First stop band for sound in a laminate of two layers

Longitudinal waves cross an infinite laminate of period 1, obeying −(p u′)′ = λ w u with λ = (2πν)². Its layers have thicknesses d = 0.6 and 0.4, moduli p = 1 and 20, and densities w = 5 and 3. Bound the frequencies ν₁ and ν₂ at the edges of the first gap.

Bounds are rounded outwards (lower ones down, upper ones up). Percentages come from the printed numbers, and those after “at least” are rounded down.

The edges are the two lowest antiperiodic eigenvalues λⱼ = 1/xⱼ, and by Hadamard's theorem the period's transfer matrix has (2 + tr T)/4 = Π(1 − λxⱼ). A layer with r = d/p, m = wd and φ² = λrm multiplies (u, pu′) by [[cos φ, r sin φ/φ], [−λm sin φ/φ, cos φ]]. The running product T is a power series with exact rational coefficients, shown here cut short and rounded:

through layer | r | m | T₁₁ | T₁₂ | T₂₁ | T₂₂
1 | 0.6 | 3 | 1 − 0.9λ + 0.135λ² | 0.6 − 0.18λ | −3λ + 0.9λ² | 1 − 0.9λ + 0.135λ²
2 | 0.02 | 1.2 | 1 − 0.972λ + 0.164064λ² | 0.62 − 0.20528λ | −4.2λ + 2.0208λ² | 1 − 1.632λ + 0.364704λ²

The full, unrounded product has
(2 + tr T)/4 ≈ 1 − 0.651 λ + 0.1321920 λ² − 0.01037075 λ³ + 0.0004273914 λ⁴ − 1.083329×10⁻⁵ λ⁵ + …

The xⱼ are the Green's operator's eigenvalues, all positive, and Newton's identities give its traces sₙ = Σ xⱼⁿ:
s₁ = Σr Σm/4 = 0.62×4.2/4 = 0.651
s₂ ≈ 0.651 s₁ − 0.1321920 × 2 ≈ 0.1594170
s₃ ≈ 0.651 s₂ − 0.1321920 s₁ + 0.01037075 × 3 ≈ 0.04883573
s₄ ≈ 0.651 s₃ − 0.1321920 s₂ + 0.01037075 s₁ − 0.0004273914 × 4 ≈ 0.01576020
s₅ ≈ 0.651 s₄ − 0.1321920 s₃ + 0.01037075 s₂ − 0.0004273914 s₁ + 1.083329×10⁻⁵ × 5 ≈ 0.005233406

Since x₁ ≤ s₁, ν₁ ≥ 0.197 (Lyapunov, Krein). The ratio sₙ/sₙ₋₁ bounds x₁ from below, being a weighted mean of the xⱼ. Likewise the roots of (s₃ − xs₂)(s₅ − xs₄) = (s₄ − xs₃)² are Ritz values, and bound x₁ and x₂ from below. From these s₂ to s₅, x² − 0.506865x + 0.0564113 ≈ 0, so x₁ ≥ 0.34184 and x₂ ≥ 0.165. Each leaves less of s₅ for the other: x₁⁵ + x₂⁵ ≤ s₅, with x₂ ≤ x₁, gives x₁ ≤ 0.34810 and x₂ ≤ 0.225. The exact traces confirm all four. Without rounding, in terms of ν = 1/(2π√x), and ending at other traces, against a true gap of about 0.08994 (uncertified, from the roots of 2 + tr T):

last trace | ν₁ | ν₂ | share of the gap proved
1 | ≥ 0.197 | ≥ 0.278 | none
2 | [0.251, 0.322] | ≥ 0.299 | none
3 | [0.263, 0.288] | ≥ 0.305 | 18.9%
4 | [0.267, 0.279] | [0.314, 0.644] | 38.9%
5 | [0.2697, 0.2723] | [0.336, 0.392] | 70.8%
6 | [0.27051, 0.27077] | [0.354, 0.365] | 92.5%
7 | [0.270598, 0.270621] | [0.3595, 0.3612] | 98.8%
8 | [0.2706058, 0.2706079] | [0.36038, 0.36065] | 99.8%
9 | [0.2706065, 0.2706067] | [0.360519, 0.360562] | 99.97%

Nine traces take 26 ms and forbid 0.2706067 < ν < 0.360519, a band 28% as wide as its central frequency. By their upper bounds, the two edges supply at least 53% and 29% of s₁, and 84% and 15% of s₃. The travel time is Σ√(rm) ≈ 1.34 + 0.155, so Bragg's condition gives ν ≈ 0.334, inside the gap.